Barta bounds for the 3dπ level of AlHe¹⁴⁺ at R = 0.8

An electron in ℝ³ has H = −½Δ − 13/r_A − 2/r_B in atomic units, with A and B fixed 0.8 apart. With ξ = (r_A+r_B)/0.8 and η = (r_B−r_A)/0.8, 3dπ is ρe^(iφ)f(ξ)g(η), in cylindrical ρ and φ, where f has no node and g has one node. We enclose its energy E without any integral.

Bounds are rounded outwards (lower ones down, upper ones up). Gaps come from the printed bounds.

For E = −(25/8)p², 2r_Ar_B(H−E) acts on fg as the sum of
X = −(ξ²−1)∂² − 4ξ∂ + p²(ξ²−1) − 12ξ and Y = −(1−η²)∂² + 4η∂ + p²(1−η²) − 8.8η.
X's lowest eigenvalue α and Y's second β grow with p and cancel at 3dπ, so α + β ≥ 0 at some p proves E ≥ −(25/8)p². Barta's inequality, applied between the nodes, keeps them within the ranges of Xf/f and Yg/g for trial functions with the right numbers of nodes. These ratios have poles unless Xf and Yg vanish at the nodes.

From below, take p = 1.967, t = (ξ−1)/(ξ+1) in [0,1), and f = (ξ+1)^(1.051) e^(−1.967ξ)h(t). Then Xf/f has the term (3.934×3.051 − 12)ξ ≥ 0.002634, and the rest is −6.2366 − 2.1556t − [t(1−t)²h″ + (2 − 7.766t − 2.102t²)h′]/h. Put h = exp(∫v dt) with v = 0.246. That makes the rest
−6.7286 − 0.3057t + 0.6381t² − 0.0605t³,
whose turning and end values are −6.7286 at t = 0, −6.7661 at 0.25 and −6.4567 at 1. Adding the ξ term's 0.002634, α ≥ −6.764.
Put g = (η−0.555)exp(∫v dη) with v = ℓ + (η−0.555)(0.198 − 0.093η), where ℓ ≈ 1.6041 has the least degree that makes Yg vanish at 0.555. Then Yg/g = 3.8691 − 8.8η − 3.8691η² − (1−η²)(2.4823 + 0.5600η − 0.2156η² − 0.0464η³ + 0.0086η⁴) + 4η(1.4942 + 0.2496η − 0.093η²) − (−5.3846 − 3.3942η − 0.396η² + 0.186η³), the last bracket coming from differentiating the factor (η−0.555). That is
6.7714 + 0.0111η + 0.2233η² + 0.0484η³ − 0.2243η⁴ − 0.0464η⁵ + 0.0086η⁶,
whose turning and end values are 6.7660 at η = −1, 6.8115 at −0.68, 6.7712 at −0.03, 6.8453 at 0.74 and 6.7921 at 1. So β ≥ 6.765, α + β ≥ 0.001, and E ≥ −(25/8)(1.967)² ≥ −12.091. Here and below, coefficients are shown rounded, but each step and value uses the exact ones.

From above, take p = 1.952, and f = (ξ+1)^(1.073) e^(−1.952ξ)h(t). Then Xf/f has the term (3.904×3.073 − 12)ξ ≤ −0.003008, and the rest is −6.3350 − 2.2243t − [t(1−t)²h″ + (2 − 7.662t − 2.146t²)h′]/h. Put h = exp(∫v dt) with v = 0.227. That makes the rest
−6.7890 − 0.5366t + 0.5902t² − 0.0515t³,
whose turning and end values are −6.7890 at t = 0, −6.9163 at 0.49 and −6.7869 at 1. Adding the ξ term's −0.003008, α ≤ −6.789.
Put g = (η−0.553)exp(∫v dη) with v = ℓ + (η−0.553)(0.185 − 0.068η), where ℓ ≈ 1.5932 has the least degree that makes Yg vanish at 0.553. Then Yg/g = 3.8103 − 8.8η − 3.8103η² − (1−η²)(2.4454 + 0.5278η − 0.1532η² − 0.0303η³ + 0.0046η⁴) + 4η(1.4909 + 0.2226η − 0.068η²) − (−5.3921 − 3.3224η − 0.37η² + 0.136η³)
= 6.7570 − 0.0417η + 0.0488η² + 0.1500η³ − 0.1578η⁴ − 0.0303η⁵ + 0.0046η⁶,
whose turning and end values are 6.5744 at η = −1, 6.7689 at −0.34, 6.7513 at 0.25, 6.7607 at 0.70 and 6.7306 at 1. So β ≤ 6.769, α + β ≤ −0.02, and E ≤ −(25/8)(1.952)² ≤ −11.90.

At p = 1.967, α's floor −6.764 becomes −8.39 without the coefficient 0.246. At p = 1.967, β's floor 6.765 becomes 4.91 with the node 0.555 at 0.505, 5.52 with the node 0.555 at 0.605, 5.53 without the coefficient 0.198 and 6.18 without the coefficient −0.093. Without (ξ+1)^(1.051), Xf/f would fall like −4.132ξ and give no bound.

Tuning p, the nodes and the polynomials in the two exponents, of the listed degrees in t and η, gives these bounds on E. It starts from a fit to the finite-difference results below. The slack is how far the floors lie under α and β at the true p.
degrees | lower | upper | gap/(−E) | slack under α, β | time
0, 1 | −15.7 | −11.0 | 39% | 2, 1 | 30 ms
0, 2 | −13.8 | −11.3 | 21% | 2, 0.2 | 50 ms
1, 3 | −12.08 | −11.93 | 1.2% | 0.008, 0.02 | 60 ms
1, 4 | −12.06 | −11.94 | 1.0% | 0.008, 0.001 | 60 ms
2, 5 | −12.0458 | −12.0434 | 0.020% | 0.001, 9×10⁻⁵ | 60 ms
3, 7 | −12.04435 | −12.04422 | 0.0011% | 1×10⁻⁵, 8×10⁻⁶ | 80 ms
4, 9 | −12.0443266 | −12.0443233 | 2.7×10⁻⁵% | 2×10⁻⁶, <10⁻⁶ | 0.1 s

Finite differences, uncertified, give E ≈ −12.0443 and α = −β ≈ −6.786, with g vanishing at η ≈ 0.554.